Delsarte–Yudin bounds for 35 particles on the sphere S⁵ with the Hertzian repulsion max(0, 1 − r/1.4)^(5/2)

N = 35 classical particles lie on the unit sphere in ℝ⁶, and r is the chord between two. The energy E sums max(0, 1 − r/1.4)^(5/2) over all 595 pairs, and E₀ is its minimum. Particles may coincide.

Bounds are rounded outwards (lower ones down, upper ones up). Gaps and the slack on the trial come from the printed bounds, and shares of the slack are rounded so that they add up.

Write max(0, 1 − r/1.4)^(5/2) as f(t), with t = x·y = 1 − r²/2. The zonal polynomials of S⁵ are P₁ = t, P₂ = (6t² − 1)/5, P₃ = (8t³ − 3t)/5, P₄ = (80t⁴ − 48t² + 3)/35, P₅ = (24t⁵ − 20t³ + 3t)/7, … By the addition theorem, each structure factor S_k = 1 + (2/35) Σ_pairs P_k(t) is a sum of squares. For h = Σ c_k P_k,
E = 612.5 c₀ − 17.5 h(1) + Σ_pairs (f − h) + 17.5 Σ_(k≥1) c_k S_k,
so E₀ ≥ 612.5 c₀ − 17.5 h(1) if h ≤ f and c₁, c₂, … ≥ 0. Numerically f = 0.0193 + 0.0770 P₁ + 0.142 P₂ + 0.159 P₃ + 0.119 P₄ + 0.0677 P₅ + 0.0447 P₆ + 0.0429 P₇ + 0.0373 P₈ + … No coefficient with 1 ≤ k ≤ 20 is below −10⁻⁵.

Linear programs find h, and interval arithmetic proves h ≤ f. The dual optimum (uncertified) gives a particle w partners at each contact point t, and its first negative S_k shows the least degree worth trying next. Up to degree 1 nothing beats h = 0 noticeably.
degree | t (w) with w ≥ 0.01 | f(t) | lower bound | next S_k ≤ −0.002 (k ≤ 14) | seconds
2 | −1 (4.4), 0.116 (29.6) | 0, 0.001 | 0.29 | S₃ = −5.4 | 0.09
3 | −0.47 (14.3), 0.291 (19.7) | 0, 0.009 | 2.982 | S₄ = −0.79 | 0.09
4 | −1 (0.63), −0.394 (15.4), 0.318 (18) | 0, 0, 0.011 | 3.501 | S₇ = −0.13 | 0.04
7 | −0.982 (0.69), −0.391 (15.4), 0.318 (17.9) | 0, 0, 0.011 | 3.509 | – | 0.04

The best of 300 descents has, numerically, 7 kinds of site, with t from −1 to 0.388. Its S_k start 0.00021, 0.012, 0.024, 0.11, 1.0, 2.8, 0.24, 0.74. Its verified energy gives 3.509 ≤ E₀ ≤ 3.778. Relative to the upper bound, the gap is 92% at degree 2, 21% at 3, 7.3% at 4 and 7.1% at 7.

A short certificate is exactly
h = 0.01473 + 0.0606 P₁ + 0.1018 P₂ + 0.0975 P₃ + 0.0414 P₄,
with h ≤ f proved on 22 subintervals. It has h(1) = 0.31603 against f(1) = 1, so E₀ ≥ 3.491. Its slack on the trial is 0.287. From unrounded values, the S_k supply 50.4% of that, including S₂ (7.4%), S₃ (14.6%) and S₄ (28.3%). The table shares out the rest, assigning the trial's pairs to the nearest local minimum of f − h.
t | P₁, P₂, P₃, P₄ | f | h | pairs | share of slack
−1 | −1, 1, −1, 1 | 0 | −0.00017 | 9 | 0.6%
−0.393 | −0.393, −0.015, 0.139, −0.072 | 0 | −0.00002 | 273 | 24.9%
0.318 | 0.318, −0.079, −0.139, −0.03 | 0.01119 | 0.01118 | 313 | 24.1%

The same h gives E₀ ≥ 0.007365N² − 0.158015N for every N.
N | lower | upper
33 | 2.805 | 3.078
34 | 3.141 | 3.443
35 | 3.491 | 3.778
36 | 3.856 | 4.076
37 | 4.236 | 4.520